Random isotopes in a harmonic honeycomb lattice: the zero-point energy

Atoms of mass 1 on the infinite honeycomb lattice have one displacement x each. A site has 3 neighbours. A bond costs ½K(x_i − x_j)², with K = 1, and each site has a tether ½x². Independently, with probability 1/4, each atom has its mass multiplied by 4.
Bound the quantum ground-state energy per atom, e, with ħ = 1.

Bounds and ranges, including those in percent, are rounded outwards (lower ends down, upper ends up). Gaps and other percentages come from the printed bounds.

Let ξ = 1 or 1/4 be the factor on an atom's inverse mass, so that ξ_k = ⟨ξᵏ⟩ = 13/16, 49/64, 193/256, 769/1024, 3073/4096. With D the force-constant matrix in mass-weighted coordinates, e = ½ tr √D per atom. This is 0.973614 to 0.973615 if every ξ = 1, and 0.486807 to 0.486808 if every ξ = 1/4. It is jointly concave in the ξ's and, as a trace norm, jointly convex in their square roots. By Jensen's inequality, the uniform crystal with ξ = 13/16 gives e ≤ 0.8777, and that with ξ = 49/64 = ⟨√ξ⟩² gives e ≥ 0.8519. The latter is also the energy of two pure domains, up to rounding.

At most μ₀ = 1 mode per atom can have ω > 0. The moments μ_k = tr Dᵏ per atom are sums over closed walks on the atoms. Staying has the weight 4/m, and stepping along a bond −K/m. Using one atom j times brings a factor ξ_j:
μ₁ = 4ξ₁ = 13/4
μ₂ = 16ξ₂ + 3ξ₁² = 3643/256
μ₃ = 64ξ₃ + 36ξ₁ξ₂ = 18085/256
μ₄ = 256ξ₄ + 192ξ₁ξ₃ + 99ξ₂² + 12ξ₁²ξ₂ = 765863/2048
μ₅ = 1024ξ₅ + 960ξ₁ξ₄ + 1020ξ₂ξ₃ + 120ξ₁²ξ₃ + 120ξ₁ξ₂² = 2109073/1024

Now 2e sums ω over the modes, and μ_k sums ω²ᵏ. By Hölder's inequality, e ≤ ½√(μ₀μ₁) ≤ 0.9014 and e ≥ ½√(μ₁³/μ₂) ≥ 0.7765. Polynomials that are nonnegative for ω ≥ 0 and have no odd power beyond ω, summed over the modes, do better:
(ω − 1.5)²(ω − 2.5)²(ω² + 8ω + 19.75) = ω⁶ − 20.75ω⁴ + 238.1875ω² − 480ω + 277.734375 ≥ 0, so 960e ≤ 277.734375μ₀ + 238.1875μ₁ − 20.75μ₂ + μ₃, or e ≤ 0.8617.
ω(ω − 1.5)²(ω − 2.5)²(316ω³ + 2528ω² + 7201ω + 7680) = 316ω⁸ − 5597ω⁶ + 36387.25ω⁴ − 129135.9375ω² + 108000ω ≥ 0, so 216000e ≥ 129135.9375μ₁ − 36387.25μ₂ + 5597μ₃ − 316μ₄, or e ≥ 0.8292.

Such polynomials with n double roots need the moments up to μ_2n, and the best roots are Gauss nodes. The moments are exact, from an expansion in the fluctuations of ξ with the listed number of terms.
n | μ_2n/μ_(2n−1) | terms | e ≥ | e ≤ | gap/upper bound | seconds from n − 1 to n
2 | 5.29 | 134 | 0.8319 | 0.8583 | 3.1% | 0.003
3 | 5.66 | 622 | 0.8462 | 0.8538 | 0.89% | 0.005
4 | 5.87 | 2650 | 0.85102 | 0.85299 | 0.23% | 0.009
5 | 6.01 | 10754 | 0.85223 | 0.85285 | 0.073% | 0.03
6 | 6.11 | 42708 | 0.852591 | 0.852810 | 0.026% | 0.1
8 | 6.26 | 634486 | 0.852768 | 0.852795 | 0.0032% | 2
9 | 6.31 | 2412408 | 0.852784 | 0.852794 | 0.0012% | 9
In all, 0.852784 ≤ e ≤ 0.852794.

The random mixture lies 0.102% to 0.104% above two pure domains, so zero-point motion strictly favours demixing. At other probabilities, with n = 8:
probability | μ₁ | μ₂ | e ≥ | e ≤ | excess over domains
0.1 | 3.7 | 17.066875 | 0.925349 | 0.925360 | 0.044% to 0.047%
0.5 | 2.5 | 9.671875 | 0.731321 | 0.731377 | 0.151% to 0.160%
0.75 | 1.75 | 5.3242 | 0.609314 | 0.609377 | 0.13% to 0.15%
0.9 | 1.3 | 2.816875 | 0.535847 | 0.535904 | 0.06% to 0.08%